Which solvable potential comes closest to a string-breaking potential for bottom–charm mesons?

In the continuum in three dimensions, H = −0.4∇² + V(r), in GeV and GeV⁻¹, for a reduced mass of 1.25, with V(r) = −0.5/r + 2(1 − e^(−0.1r)). With n radial nodes, bound the levels (n = 0, ℓ = 1), (n = 1, ℓ = 0), (n = 0, ℓ = 2) and (n = 1, ℓ = 1) by pointwise comparison with solvable potentials. Errors, in brackets, are relative to the binding energy below V(∞) = 2.

Bounds are rounded outwards (lower ones down, upper ones up). Errors and the gap come from the printed numbers.

Let U be V plus the centrifugal term. If U − W ≥ c everywhere, min–max puts each level above c plus W's level, and U − W ≤ c puts it below. Each c is proved in interval arithmetic, for rounded parameters. Only some of the forms tried are listed. On each side the last is the best, leaving aside any that barely improves on a simpler one. Errors are measured from the middle of the node count's interval.

For n = 0, ℓ = 1, U = −0.5/r + 2(1 − e^(−0.1r)) + 0.8/r², and a validated node count gives 0.56003 < E < 0.56004.
- The Coulomb form, W = 0.4[s(s − 1)/r² − b/r], has the level 0.4[−b²/(2n + 2s)²]. With s = 2 and b = 3.44: W = 0.8/r² − 1.376/r and U − W ≥ 0.7916, tightest at r ≈ 2.4. Adding 0.4[−(3.44/4)²] ≈ −0.2958 gives E ≥ 0.495 (4.5%).
- The Pöschl–Teller form, W = 0.4[α²s(s − 1)/sinh²(αr) − α²b(b + 1) sech²(αr)], has the level 0.4[−α²(b − s − 2n)²] if b > s + 2n. With α = 0.28, s = 1.65 and b = 4.87: W = 0.0336336/sinh²(0.28r) − 0.896485184 sech²(0.28r) and U − W ≥ 0.87547, tightest at r ≈ 1.4 and 3.5. Adding 0.4[−(0.28·3.22)²] ≈ −0.32515 gives E ≥ 0.5503 (0.68%).
- From below, the search found no gain from moving s away from 2 in the Coulomb form.
- The oscillator form, W = 0.4[s(s − 1)/r² + b²r²], has the level 0.4[b(4n + 2s + 1)]. With s = 2 and b = 0.303: W = 0.8/r² + 0.0367236r² and U − W ≤ 0.0223, tightest at r ≈ 2.9. Adding 0.4[0.303·5] ≈ 0.6060 gives E ≤ 0.629 (4.8%).
- Pöschl–Teller, with α = 0.16, s = 2 and b = 13.7: W = 0.02048/sinh²(0.16r) − 2.0622336 sech²(0.16r) and U − W ≤ 2.0154, tightest at r ≈ 2.7. Adding 0.4[−(0.16·11.7)²] ≈ −1.4018 gives E ≤ 0.614 (3.7%).
- The trigonometric Rosen–Morse form, W = 0.4[s(s − 1)α²/sin²(αr) − bα cot(αr)], has the level 0.4[−b²/(2n + 2s)² + α²(n + s)²] inside a wall at π/α. With α = 0.35, s = 2.34 and b = 3.4: W = 0.1536444/sin²(0.35r) − 0.476 cot(0.35r) and U − W ≤ 0.51111, tightest at r ≈ 1.4 and 3.5. Adding 0.4[0.819² − (3.4/4.68)²] ≈ 0.05719 gives E ≤ 0.5683 (0.57%).
- From above, the search found no gain from moving s away from 2 in the oscillator form.
The gap is 1.3%. This is how far the two best curves lie from U:
r | 0.98 | 1.7 | 2.6 | 3.8 | 5.1
probability inside r | 2% | 16% | 49% | 86% | 98%
Pöschl–Teller, below | 0.0306 | 0.0027 | 0.0049 | 0.0009 | 0.0319
trigonometric Rosen–Morse, above | 0.0271 | 0.0015 | 0.0036 | 0.0010 | 0.0438

For n = 1, ℓ = 0, U = −0.5/r + 2(1 − e^(−0.1r)), and a validated node count gives 0.6732 < E < 0.6733.
- Coulomb, with s = 1 and b = 3.44: W = −1.376/r and U − W ≥ 0.791, tightest at r ≈ 2.4. Adding 0.4[−(3.44/4)²] ≈ −0.296 gives E ≥ 0.49 (14%).
- Pöschl–Teller, with α = 0.42, s = 0.67 and b = 3.96: W = −0.015600816/sinh²(0.42r) − 1.385911296 sech²(0.42r) and U − W ≥ 0.7133, tightest at r ≈ 0.35 and 3.7. Adding 0.4[−(0.42·1.29)²] ≈ −0.1174 gives E ≥ 0.595 (5.9%).
- Oscillator, with s = 1 and b = 0.231: W = 0.0213444r² and U − W ≤ 0.194, tightest at r ≈ 3.9. Adding 0.4[0.231·7] ≈ 0.647 gives E ≤ 0.85 (13%).
- Pöschl–Teller, with α = 0.13, s = 1 and b = 16.3: W = −1.9062524 sech²(0.13r) and U − W ≤ 2.009, tightest at r ≈ 3.6 and ∞. Adding 0.4[−(0.13·13.3)²] ≈ −1.196 gives E ≤ 0.82 (11%).
- Trigonometric Rosen–Morse, with α = 0.4, s = 1.23 and b = 2.36: W = 0.0181056/sin²(0.4r) − 0.3776 cot(0.4r) and U − W ≤ 0.5075, tightest at r ≈ 0.56 and 4.3. Adding 0.4[0.892² − (2.36/4.46)²] ≈ 0.2063 gives E ≤ 0.714 (3.1%).

For n = 0, ℓ = 2, U = −0.5/r + 2(1 − e^(−0.1r)) + 2.4/r², and a validated node count gives 0.79264 < E < 0.79265.
- Coulomb, with s = 3 and b = 5.3: W = 2.4/r² − 2.12/r and U − W ≥ 1.0528, tightest at r ≈ 3.4. Adding 0.4[−(5.3/6)²] ≈ −0.3121 gives E ≥ 0.740 (4.4%).
- Pöschl–Teller, with α = 0.2, s = 2.62 and b = 7.32: W = 0.0679104/sinh²(0.2r) − 0.9744384 sech²(0.2r) and U − W ≥ 1.14216, tightest at r ≈ 2.3 and 4.6. Adding 0.4[−(0.2·4.7)²] ≈ −0.35344 gives E ≥ 0.7887 (0.33%).
- Oscillator, with s = 3 and b = 0.235: W = 2.4/r² + 0.02209r² and U − W ≤ 0.1819, tightest at r ≈ 3.9. Adding 0.4[0.235·7] ≈ 0.6580 gives E ≤ 0.840 (3.9%).
- Pöschl–Teller, with α = 0.13, s = 3 and b = 16.2: W = 0.04056/sinh²(0.13r) − 1.8836064 sech²(0.13r) and U − W ≤ 2.0035, tightest at r ≈ 3.7 and ∞. Adding 0.4[−(0.13·13.2)²] ≈ −1.1779 gives E ≤ 0.826 (2.8%).
- Trigonometric Rosen–Morse, with α = 0.24, s = 3.64 and b = 5.79: W = 0.221405184/sin²(0.24r) − 0.55584 cot(0.24r) and U − W ≤ 0.74466, tightest at r ≈ 2.3 and 4.7. Adding 0.4[0.8736² − (5.79/7.28)²] ≈ 0.05225 gives E ≤ 0.7970 (0.36%).

For n = 1, ℓ = 1, U = −0.5/r + 2(1 − e^(−0.1r)) + 0.8/r², and a validated node count gives 0.8930 < E < 0.8931.
- Coulomb, with s = 2 and b = 5.31: W = 0.8/r² − 2.124/r and U − W ≥ 1.054, tightest at r ≈ 3.4. Adding 0.4[−(5.31/6)²] ≈ −0.313 gives E ≥ 0.74 (14%).
- Pöschl–Teller, with α = 0.21, s = 1.61 and b = 7.46: W = 0.017324244/sinh²(0.21r) − 1.113288624 sech²(0.21r) and U − W ≥ 1.1389, tightest at r ≈ 1.4 and 5.5. Adding 0.4[−(0.21·3.85)²] ≈ −0.2615 gives E ≥ 0.877 (1.4%).
- Oscillator, with s = 2 and b = 0.197: W = 0.8/r² + 0.0155236r² and U − W ≤ 0.301, tightest at r ≈ 4.7. Adding 0.4[0.197·9] ≈ 0.7092 gives E ≤ 1.02 (11%).
- Pöschl–Teller, with α = 0.11, s = 2 and b = 18.8: W = 0.00968/sinh²(0.11r) − 1.8016416 sech²(0.11r) and U − W ≤ 2.0413, tightest at r ≈ 4.7. Adding 0.4[−(0.11·14.8)²] ≈ −1.0602 gives E ≤ 0.982 (8.0%).
- Trigonometric Rosen–Morse, with α = 0.26, s = 2.55 and b = 4.66: W = 0.1068756/sin²(0.26r) − 0.48464 cot(0.26r) and U − W ≤ 0.7414, tightest at r ≈ 1.4 and 5.6. Adding 0.4[0.923² − (4.66/7.1)²] ≈ 0.1685 gives E ≤ 0.910 (1.5%).

By these comparisons, the step from (n = 0, ℓ = 1) up to (n = 1, ℓ = 0) is between 0.02 and 0.17, which proves their order.